Ising model on the cubic lattice of linked octahedra, with J₁, J₂ and Y

The infinite cubic lattice of linked octahedra consists of the integer points (x, y, z) with exactly two coordinates divisible by 3, with metric R² = x² + y² + z². Each site has a spin σ = ±1, and H = Σ J σᵢσⱼ + Σ Y σᵢσⱼσₖσₗ, counting each pair once, with couplings labelled by symmetry class. Y acts on every image of the tetrahedron (−1,0,0), (1,0,0), (0,1,0), (0,0,1) (2 per site).

class | R² | example | pairs per site
1 | 1 | (1,0,0) to (2,0,0) | 1/2
2 | 2 | (1,0,0) to (0,1,0) | 2

Bound the ground-state energy per site, E₀, for (J₁, J₂, Y) = (3, −1, 1), (−20, −13, 8) and (4, 1, −1).

With spatial averages C = ⟨σᵢσⱼ⟩ and U = ⟨σᵢσⱼσₖσₗ⟩, the energy per site is E = (1/2)J₁C₁ + 2J₂C₂ + 2YU. An inequality that holds in every state of a small cluster can be averaged over all the cluster's symmetry images. That makes it a linear constraint on these moments in any configuration, periodic or not. Below, a, b, c, … are the values on a cluster's sites, in order, and brackets give the classes of their pairs. Each step adds a constraint that the last optimum violates, and minimizes E again. The steps were picked from a wider search, with the final certificate known.

For (3, −1, 1), E = (3/2)C₁ − 2C₂ + 2U. Term by term, E ≥ −11/2 at the moments (C₁, C₂, U) = (−1, 1, −1).
On the tetrahedron a (−1,0,0), b (1,0,0), c (0,1,0), d (0,0,1), add these lines, whose means follow the arrows:
  −(ac + ad + bc + bd) → −4C₂
  2abcd → 2U
Over 2⁴ states the least sum is −2, so L₁ = 1 − 2C₂ + U ≥ 0. It was −2 at the last optimum; now linear programming gives E ≥ −7/2 at (−1, 0, −1).
On the 5-site cluster a (0,−1,0), b (−1,0,0), c (1,0,0), d (0,1,0), e (0,0,1), add:
  ab + ac + bd + cd → 4C₂
  2(abce + abde + acde + bcde) → 8U
Over 2⁵ states the least sum is −4, so L₂ = 1 + C₂ + 2U ≥ 0. It was −1; now E ≥ −31/10 at (−1, 1/5, −3/5).
On the regular octahedron a (0,0,−1), b (0,−1,0), c (−1,0,0), d (1,0,0), e (0,1,0), f (0,0,1), add:
  abcd + abce + abcf + abde + abdf + acde + acef + adef + bcdf + bcef + bdef + cdef → 12U
Over 2⁶ states the least sum is −4, so L₃ = 1 + 3U ≥ 0. It was −4/5; now E ≥ −17/6 at (−1, 1/3, −1/3).
The certificate is E + 17/6 = L₁ + (1/3)L₃ + (3/2)(1 + C₁), in which no term is negative. From above, a search of periodic cells suggests σ = −1 only where x + 3y + 3z ≡ 0, 2, 5 mod 6 (12-site cell). Per cell 6 of 6 and 8 of 24 pairs are antiparallel, which matches the optimum, so E₀ = −17/6.
Relative to the ordering energy (a uniformly random configuration’s energy minus this one’s), 17/6, the gap went 94%, 24%, 9.4%, 0, and dropping one constraint reopens it to 47% (L₁) or 9.4% (L₃). For general couplings the multipliers are −J₂ on L₁, (J₂ + 2Y)/3 on L₃ and J₁/2 on (1 + C₁). Varying J₂ alone, the proof holds for −2 ≤ J₂ ≤ 0. Below −2 the structure is beaten by σ = −1 only where x + y + z ≡ 0 mod 2 (12-site cell), with moments (−1, 1, 1). Above 0 it is beaten by σ = −1 only where 3x + y + z ≡ 0, 1, 5 mod 6 (12-site cell), with moments (−1, −1/3, −1/3).

For (−20, −13, 8), E = −10C₁ − 26C₂ + 16U. With L₁ to L₃, E ≥ −24 at (1, 1/3, −1/3).
The certificate is E + 24 = 13L₁ + L₃ + 10(1 − C₁). Take σ = +1 only where 3x + y + 3z ≡ 1, 2 mod 6 (12-site cell). Per cell 0 of 6 and 8 of 24 pairs are antiparallel, which matches the optimum, so E₀ = −24.
Relative to the ordering energy, 24, dropping one constraint reopens the gap to 72% (L₁) or 3.3% (L₃). As C₂ = 1/3 − (1/2)L₁ + (1/6)L₃, any configuration within ε of E₀ has 1/3 − (1/26)ε ≤ C₂ ≤ 1/3 + (1/6)ε.

For (4, 1, −1), E = 2C₁ + 2C₂ − 2U. With L₁ to L₃, E ≥ −6 at (−1, −1, 1).
On (1,0,0), (0,1,0), (0,0,1) [all pairs in class 2], ⟨(a+b+c)²⟩ = 3 + 6C₂ ≥ 1, as the sum is odd, so L₄ = 1 + 3C₂ ≥ 0. It was −2; now E ≥ −14/3 at (−1, −1/3, 1).
On the sites of L₂, add:
  ab + ac + bd + cd → 4C₂
  −2(abce + abde + acde + bcde) → −8U
Over 2⁵ states the least sum is −4, so L₅ = 1 + C₂ − 2U ≥ 0. It was −4/3; now E ≥ −10/3 at (−1, −1/3, 1/3).
The certificate is E + 10/3 = (1/3)L₄ + L₅ + 2(1 + C₁). Take σ = −1 only at (0,0,−1), (−1,0,0), (2,0,0), (0,2,0), (0,0,1), (0,1,3), with periods (3,3,0), (3,0,3), (0,3,3) (12-site cell). Per cell 6 of 6 and 16 of 24 pairs are antiparallel, which matches the optimum, so E₀ = −10/3.
Relative to the ordering energy, 10/3, the gap went 80%, 40%, 0, and dropping one constraint reopens it to 20% (L₄) or 40% (L₅). The simpler choice of σ = +1 only where y ≡ 1, 2 mod 3 (6-site cell) has moments (1, −1/3, −1/3), so the certificate's nonzero terms are L₅ = 4/3 and 1 + C₁ = 2, and it lies 4/3 + 2·2 = 16/3 above the lower bound.

The searches whose results were kept took 0.5 s.